Adsorbed layer on the centred rectangular lattice, with V₁, V₂, W₁ and W₂

The infinite centred rectangular lattice consists of the integer points (x, y) with x + y even, with metric R² = x² + 2y². Each site has an occupation n = 0 or 1, and H = Σ V nᵢnⱼ + Σ W nᵢnⱼnₖ, counting each pair once, with couplings labelled by symmetry class. The particles model adatoms on the long-bridge sites of a bcc(110) face, ignoring any lower symmetry of the substrate. W₁ acts on every image of the triangle (0,0), (2,0), (1,1) (2 per site). W₂ acts on every image of the triangle (0,0), (1,1), (0,2) (2 per site).

class | R² | example | pairs per site
1 | 3 | (0,0) to (1,1) | 2
2 | 4 | (0,0) to (2,0) | 1

Bound the least energy per site E₀ at each coverage θ from 0 to 1, for (V₁, V₂, W₁, W₂) = (5, 5, 2, −1), (3, 1, −1, 1), (20, 11, 4, −3), (3, 1, 1, −2), (3, 1, −1, −1), (6, 2, 1, 1), (3, 3, −1, 1), (20, 21, 9, 3), (10, 8, −1, 3) and (−3, 2, 1, 1).

With spatial averages θ = ⟨n⟩, P = ⟨nᵢnⱼ⟩ and T = ⟨nᵢnⱼnₖ⟩, the energy per site is E = 2V₁P₁ + V₂P₂ + 2W₁T₁ + 2W₂T₂. An inequality that holds in every state of a small cluster can be averaged over all the cluster's symmetry images. That makes it a linear constraint on these moments in any configuration, periodic or not. Below, a, b, c, … are the values on a cluster's sites, in order, and brackets give the classes of their pairs. Coexisting domains of two structures attain the chord between their points (θ, E). Kanamori's method proves a chord to be E₀ by writing E minus the chord as a sum of nonnegative terms.

For (5, 5, 2, −1), E = 10P₁ + 5P₂ + 4T₁ − 2T₂. A search of periodic cells suggests these structures, with moments (θ, P₁, P₂, T₁, T₂):
I: the empty lattice; (0, 0, 0, 0, 0); E = 0
II: particles only where x ≡ 0 mod 3 (3-site cell); (1/3, 0, 0, 0, 0); E = 0
III: particles only where x ≡ 0, 1 mod 4 (4-site cell); (1/2, 1/4, 0, 0, 1/4); E = 2
IV: vacancies only where x ≡ 0 mod 3 (3-site cell); (2/3, 1/3, 1/3, 0, 1/3); E = 13/3
V: the full lattice; (1, 1, 1, 1, 1); E = 17

On the triangle a (0,0), b (1,1), c (0,2) [ab, bc in class 1; abc in T₂], ⟨ab(1−c) + bc(1−a)⟩ = 2P₁ − 2T₂, so L₁ = P₁ − T₂ ≥ 0.
Chord I–II is exact, as E = 2L₁ + 8P₁ + 5P₂ + 4T₁ ≥ 0.
On the triangle a (0,0), b (2,0), c (1,1) [ac, bc in class 1; ab in 2], the integer N = a+b+c has ⟨N⟩ = 3θ and ⟨N²⟩ = 3θ + 4P₁ + 2P₂, so (N−1)(N−2) ≥ 0 gives L₂ = 1 − 3θ + 2P₁ + P₂ ≥ 0.
Chord II–III is exact, as E − (12θ − 4) = 2L₁ + 4L₂ + P₂ + 4T₁ ≥ 0.
On (0,0), (2,0) [in class 2], L₃ = ⟨(1−a)(1−b)⟩ = 1 − 2θ + P₂ ≥ 0.
Chord III–IV is exact, as E − (14θ − 5) = 2L₁ + 4L₂ + L₃ + 4T₁ ≥ 0.
On (0,0), (1,1) [in class 1], L₄ = ⟨(1−a)(1−b)⟩ = 1 − 2θ + P₁ ≥ 0.
On (0,0), (2,0), (1,1) [ac, bc in class 1; abc in T₁], L₅ = ⟨c(1−a)(1−b)⟩ = θ − 2P₁ + T₁ ≥ 0.
Chord IV–V is exact, as E − (38θ − 21) = 2L₁ + 5L₃ + 16L₄ + 4L₅ ≥ 0.

So at chemical potential μ the ground state has θ = 1/3 for 0 < μ < 12, θ = 1/2 for 12 < μ < 14 and θ = 2/3 for 14 < μ < 38. A linear program at fixed θ also bounds E₀, starting from the range that the one-site moment leaves each term alone (Fréchet's inequalities). The table gives its bound at the θ of II, III and IV as larger clusters are admitted, and the worst gap there, relative to the 79/27 by which IV beats a random arrangement with the same θ, which has E = 196/27.

θ | 1/3 | 1/2 | 2/3 | gap
each term alone (Fréchet) | −2/3 | −1 | 11/3 | 103%
plus L on ≤ 3 sites | 0 | 2 | 13/3 | 0

For (3, 1, −1, 1), E = 6P₁ + P₂ − 2T₁ + 2T₂. The candidates are:
I: θ = 0, E = 0
II: θ = 1/3, E = 0
VI: particles only where x ≡ 0 mod 2 (2-site cell); (1/2, 0, 1/2, 0, 0); E = 1/2
VII: vacancies only where y ≡ 0 mod 3 (3-site cell); (2/3, 1/3, 2/3, 1/3, 0); E = 2
V: θ = 1, E = 7

On the sites of L₅, ⟨ac(1−b) + bc(1−a)⟩ = 2P₁ − 2T₁, so L₆ = P₁ − T₁ ≥ 0.
Chord I–II is exact, as E = 2L₆ + 4P₁ + P₂ + 2T₂ ≥ 0.
Chord II–VI is exact, as E − (3θ − 1) = L₂ + 2L₆ + 2P₁ + 2T₂ ≥ 0.
On (0,0), (2,0), (1,1) [ac, bc in 1; ab in 2; abc in T₁], L₇ = ⟨(1−a)(1−b)(1−c)⟩ = 1 − 3θ + 2P₁ + P₂ − T₁ ≥ 0.
Chord VI–VII is exact, as E − (9θ − 4) = 3L₄ + L₆ + L₇ + 2T₂ ≥ 0.
On the sites of L₁, L₈ = ⟨b(1−a)(1−c)⟩ = θ − 2P₁ + T₂ ≥ 0.
Chord VII–V is exact, as E − (15θ − 8) = 7L₄ + L₆ + L₇ + 2L₈ ≥ 0.
So θ = 1/3 for 0 < μ < 3, θ = 1/2 for 3 < μ < 9 and θ = 2/3 for 9 < μ < 15.

For (20, 11, 4, −3), E = 40P₁ + 11P₂ + 8T₁ − 6T₂. The candidates are:
I: θ = 0, E = 0
II: θ = 1/3, E = 0
VI: θ = 1/2, E = 11/2
IV: θ = 2/3, E = 15
V: θ = 1, E = 53

Chord I–II is exact, as E = 6L₁ + 34P₁ + 11P₂ + 8T₁ ≥ 0.
Chord II–VI is exact, as E − (33θ − 11) = 6L₁ + 11L₂ + 12P₁ + 8T₁ ≥ 0.
Chord VI–IV is exact, as E − (57θ − 23) = 6L₁ + 11L₂ + 12L₄ + 8T₁ ≥ 0.
Chord IV–V is exact, as E − (114θ − 61) = 6L₁ + 11L₃ + 50L₄ + 8L₅ ≥ 0.
So θ = 1/3 for 0 < μ < 33, θ = 1/2 for 33 < μ < 57 and θ = 2/3 for 57 < μ < 114. At θ = 2/3 the linear program's bound, with Fréchet's inequalities always kept, drops from 15 to 13 without L₁. No other single L matters there.

For (3, 1, 1, −2), E = 6P₁ + P₂ + 2T₁ − 4T₂. The candidates are:
I: θ = 0, E = 0
II: θ = 1/3, E = 0
IV: θ = 2/3, E = 1
V: θ = 1, E = 5

Chord I–II is exact, as E = 4L₁ + 2P₁ + P₂ + 2T₁ ≥ 0.
Chord II–IV is exact, as E − (3θ − 1) = 4L₁ + L₂ + 2T₁ ≥ 0.
Chord IV–V is exact, as E − (12θ − 7) = 4L₁ + L₃ + 6L₄ + 2L₅ ≥ 0.
So θ = 1/3 for 0 < μ < 3 and θ = 2/3 for 3 < μ < 12. At θ = 2/3 the linear program's bound drops from 1 to −1/3 without L₁. No other single L matters there.

For (3, 1, −1, −1), E = 6P₁ + P₂ − 2T₁ − 2T₂. The candidates are:
I: θ = 0, E = 0
II: θ = 1/3, E = 0
VI: θ = 1/2, E = 1/2
V: θ = 1, E = 3

Chord I–II is exact, as E = 2L₁ + 2L₆ + 2P₁ + P₂ ≥ 0.
Chord II–VI is exact, as E − (3θ − 1) = 2L₁ + L₂ + 2L₆ ≥ 0.
Chord VI–V is exact, as E − (5θ − 2) = 2L₁ + L₄ + L₆ + L₇ ≥ 0.
So θ = 1/3 for 0 < μ < 3 and θ = 1/2 for 3 < μ < 5. At θ = 1/2 the linear program's bound drops from 1/2 to −1/2 without L₁. No other single L matters there.

For (6, 2, 1, 1), E = 12P₁ + 2P₂ + 2T₁ + 2T₂. The candidates are:
I: θ = 0, E = 0
II: θ = 1/3, E = 0
VI: θ = 1/2, E = 1
IV: θ = 2/3, E = 16/3
VIII: vacancies only at (0,0), with periods (2,2), (2,−2) (4-site cell); (3/4, 1/2, 1/2, 1/4, 1/4); E = 8
V: θ = 1, E = 18

Chord I–II is exact, as E = 12P₁ + 2P₂ + 2T₁ + 2T₂ ≥ 0.
Chord II–VI is exact, as E − (6θ − 2) = 2L₂ + 8P₁ + 2T₁ + 2T₂ ≥ 0.
On the rhombus a (1,−1), b (0,0), c (2,0), d (1,1) [ab, ac, bd, cd in 1; bc in 2; abc, bcd in T₁; abd, acd in T₂], ⟨2abcd + b(1−a)(1−c)(1−d) + c(1−a)(1−b)(1−d)⟩ = 2θ − 4P₁ − 2P₂ + 4T₁ + 2T₂, so L₉ = θ − 2P₁ − P₂ + 2T₁ + T₂ ≥ 0.
Chord VI–IV is exact, as E − (26θ − 12) = 2L₂ + 8L₄ + 2L₇ + 2L₉ ≥ 0.
Chord IV–VIII is exact, as E − (32θ − 16) = 2L₃ + 12L₄ + 2L₇ + 2L₉ ≥ 0.
Chord VIII–V is exact, as E − (40θ − 22) = 2L₃ + 20L₄ + 2L₅ + 2L₈ ≥ 0.
So θ = 1/3 for 0 < μ < 6, θ = 1/2 for 6 < μ < 26, θ = 2/3 for 26 < μ < 32 and θ = 3/4 for 32 < μ < 40.

For (3, 3, −1, 1), E = 6P₁ + 3P₂ − 2T₁ + 2T₂. The candidates are:
I: θ = 0, E = 0
II: θ = 1/3, E = 0
VI: θ = 1/2, E = 3/2
VII: θ = 2/3, E = 10/3
VIII: θ = 3/4, E = 9/2
V: θ = 1, E = 9

Chord I–II is exact, as E = 2L₆ + 4P₁ + 3P₂ + 2T₂ ≥ 0.
Chord II–VI is exact, as E − (9θ − 3) = L₂ + 2L₇ + 2T₂ ≥ 0.
Chord VI–VII is exact, as E − (11θ − 4) = 4L₇ + L₉ + T₂ ≥ 0.
Chord VII–VIII is exact, as E − (14θ − 6) = 2L₄ + 4L₇ + L₈ + L₉ ≥ 0.
Chord VIII–V is exact, as E − (18θ − 9) = L₃ + 6L₄ + 2L₇ + 2L₈ ≥ 0.
So θ = 1/3 for 0 < μ < 9, θ = 1/2 for 9 < μ < 11, θ = 2/3 for 11 < μ < 14 and θ = 3/4 for 14 < μ < 18.

For (20, 21, 9, 3), E = 40P₁ + 21P₂ + 18T₁ + 6T₂. The candidates are:
I: θ = 0, E = 0
II: θ = 1/3, E = 0
IX: particles only where x − y ≡ 0 mod 4 (2-site cell); (1/2, 1/4, 0, 0, 0); E = 10
IV: θ = 2/3, E = 67/3
VIII: θ = 3/4, E = 73/2
V: θ = 1, E = 85

Chord I–II is exact, as E = 40P₁ + 21P₂ + 18T₁ + 6T₂ ≥ 0.
Chord II–IX is exact, as E − (60θ − 20) = 20L₂ + P₂ + 18T₁ + 6T₂ ≥ 0.
Chord IX–IV is exact, as E − (74θ − 27) = 26L₂ + L₃ + 6L₉ + 6T₁ ≥ 0.
Chord IV–VIII is exact, as E − (170θ − 91) = 27L₃ + 64L₄ + 6L₅ + 6L₉ ≥ 0.
Chord VIII–V is exact, as E − (194θ − 109) = 21L₃ + 88L₄ + 18L₅ + 6L₈ ≥ 0.
So θ = 1/3 for 0 < μ < 60, θ = 1/2 for 60 < μ < 74, θ = 2/3 for 74 < μ < 170 and θ = 3/4 for 170 < μ < 194. At θ = 2/3 the linear program's bound drops from 67/3 to 61/3 without L₉. No other single L matters there.

For (10, 8, −1, 3), E = 20P₁ + 8P₂ − 2T₁ + 6T₂. The candidates are:
I: θ = 0, E = 0
II: θ = 1/3, E = 0
VI: θ = 1/2, E = 4
VIII: θ = 3/4, E = 15
V: θ = 1, E = 32

Chord I–II is exact, as E = 2L₆ + 18P₁ + 8P₂ + 6T₂ ≥ 0.
Chord II–VI is exact, as E − (24θ − 8) = 8L₂ + 2L₆ + 2P₁ + 6T₂ ≥ 0.
Chord VI–VIII is exact, as E − (44θ − 18) = 4L₄ + 14L₇ + 6L₉ ≥ 0.
Chord VIII–V is exact, as E − (68θ − 36) = 6L₃ + 28L₄ + 2L₇ + 6L₈ ≥ 0.
So θ = 1/3 for 0 < μ < 24, θ = 1/2 for 24 < μ < 44 and θ = 3/4 for 44 < μ < 68.

For (−3, 2, 1, 1), E = −6P₁ + 2P₂ + 2T₁ + 2T₂. The candidates are:
I: θ = 0, E = 0
IX: θ = 1/2, E = −3/2
VIII: θ = 3/4, E = −1
V: θ = 1, E = 0

Chord I–IX is exact, as E + 3θ = 2L₅ + L₈ + 2P₂ + T₂ ≥ 0.
Chord IX–VIII is exact, as E − (2θ − 5/2) = (5/2)L₃ + L₅ + (3/2)L₈ + (1/2)L₉ ≥ 0.
Chord VIII–V is exact, as E − (4θ − 4) = 2L₃ + 2L₄ + 2L₅ + 2L₈ ≥ 0.
So θ = 1/2 for −3 < μ < 2 and θ = 3/4 for 2 < μ < 4. At θ = 1/2 the linear program's bound drops from −3/2 to −2 without L₅ and −2 without L₈. No other single L matters there.

The searches whose results were kept took 0.6 s.